A particle in a polyiamond of seven triangles

·· ▲A ▼B ▲C ▼D
▲E ▼F ▲G ·· ··

These equilateral triangles of side 1 are joined along their common edges. Bound the lowest eigenvalue λ₁ of the continuum −∇² with hard walls. Then enclose the next levels.

Bounds are rounded outwards (lower ones down, upper ones up), and the tabulated levels μ are rounded down. Gaps and ratios come from the printed bounds.

The area is 7√3/4, so Faber–Krahn gives λ₁ ≥ 5.994. Along the three lattice directions, chord lengths ℓ are at most (2, 2, 2) in A and F; (2, 2, 1) in B, E and G; (2, 1, 1) in C and D. Each chord costs at least π²/ℓ², |∇ψ|² is 2/3 of the three squared derivatives' sum, and no triangle has a smaller Σ1/ℓ² than the first, so λ₁ ≥ (2π²/3)(1/4 + 1/4 + 1/4) ≥ 4.934.

Crouzeix–Raviart functions are linear on each triangle and match only at edge midpoints. Their lowest level μ obeys μu = 16u − 4s, where s sums u over the other edges of an edge's two triangles. By Collatz–Wielandt, the largest s/u for any positive u on the 6 inner edges bounds μ from below:

edge | u | s | s/u ≤
AB | 13 | 21 + 8 = 29 | 2.231
AF | 21 | 13 + 17 + 17 = 47 | 2.239
BC | 8 | 13 + 4 = 17 | 2.125
CD | 4 | 8 | 2.000
EF | 17 | 21 + 17 = 38 | 2.236
FG | 17 | 21 + 17 = 38 | 2.236

So μ ≥ 16 − 4×47/21 = 148/21, from AF. Liu's bound 1/λ₁ ≤ 1/μ + (0.1893h)² allows for what such functions miss on triangles of side h. With h = 1 it gives λ₁ ≥ 5.626. From above, take a continuous piecewise linear ψ with these values on the lattice with h = 1/2, where dots lie on the wall:

         ·   ·   ·   ·   ·
       ·  12   7   3   ·
     ·  20   ·   ·   ·
   ·  16  16   ·
 ·   ·   ·   ·   ·

With Σψ² = 1114 and Σψψ′ = 1241 over neighbouring pairs, λ₁ ≤ 32(3342 − 1241)/(3342 + 1241) ≤ 14.67. On finer meshes, the same two methods give:

h | edges | μ | lower | upper | gap/upper | time
1/2 | 33 | 9.639 | 8.87 | 14.67 | 40% | 7 ms
1/4 | 150 | 10.61 | 10.36 | 12.18 | 15% | 10 ms
1/8 | 636 | 10.97 | 10.90 | 11.53 | 5.5% | 20 ms
1/16 | 2616 | 11.11 | 11.09 | 11.32 | 2.0% | 0.2 s (also bounding λ₂ to λ₉)

The finest mesh also proves λ₂ ≥ ρ = 16. For a normalized trial state u of energy Λ < ρ and a field σ with div σ = −Λu, let η² = ∫|σ − ∇u|². Lehmann–Goerisch gives 1/λ₁ ≤ 1/Λ + ρη²/(Λ²(ρ − Λ)).

degree | triangles | η² | lower | upper Λ | gap/upper | time
2 | 28 | 0.373 | 10.2 | 11.483 | 11% | 9 ms
4 | 28 | 0.089 | 10.96 | 11.26 | 2.7% | 10 ms
2 | 56, graded | 0.096 | 10.97 | 11.295 | 2.9% | 10 ms
4 | 84, graded | 0.00045 | 11.2023 | 11.2039 | 0.014% | 20 ms

With λ₆ ≥ 40.2 and five trial states of degree 4, the matrix form of the same bound gives:

level | Liu, h = 1/16 | lower | upper | upper over λ₁'s
2 | 16.04 | 16.1091 | 16.1095 | 1.44
3 | 22.03 | 22.1706 | 22.1719 | 1.98
4 | 30.28 | 30.5177 | 30.5227 | 2.72
5 | 31.39 | 31.6100 | 31.6148 | 2.82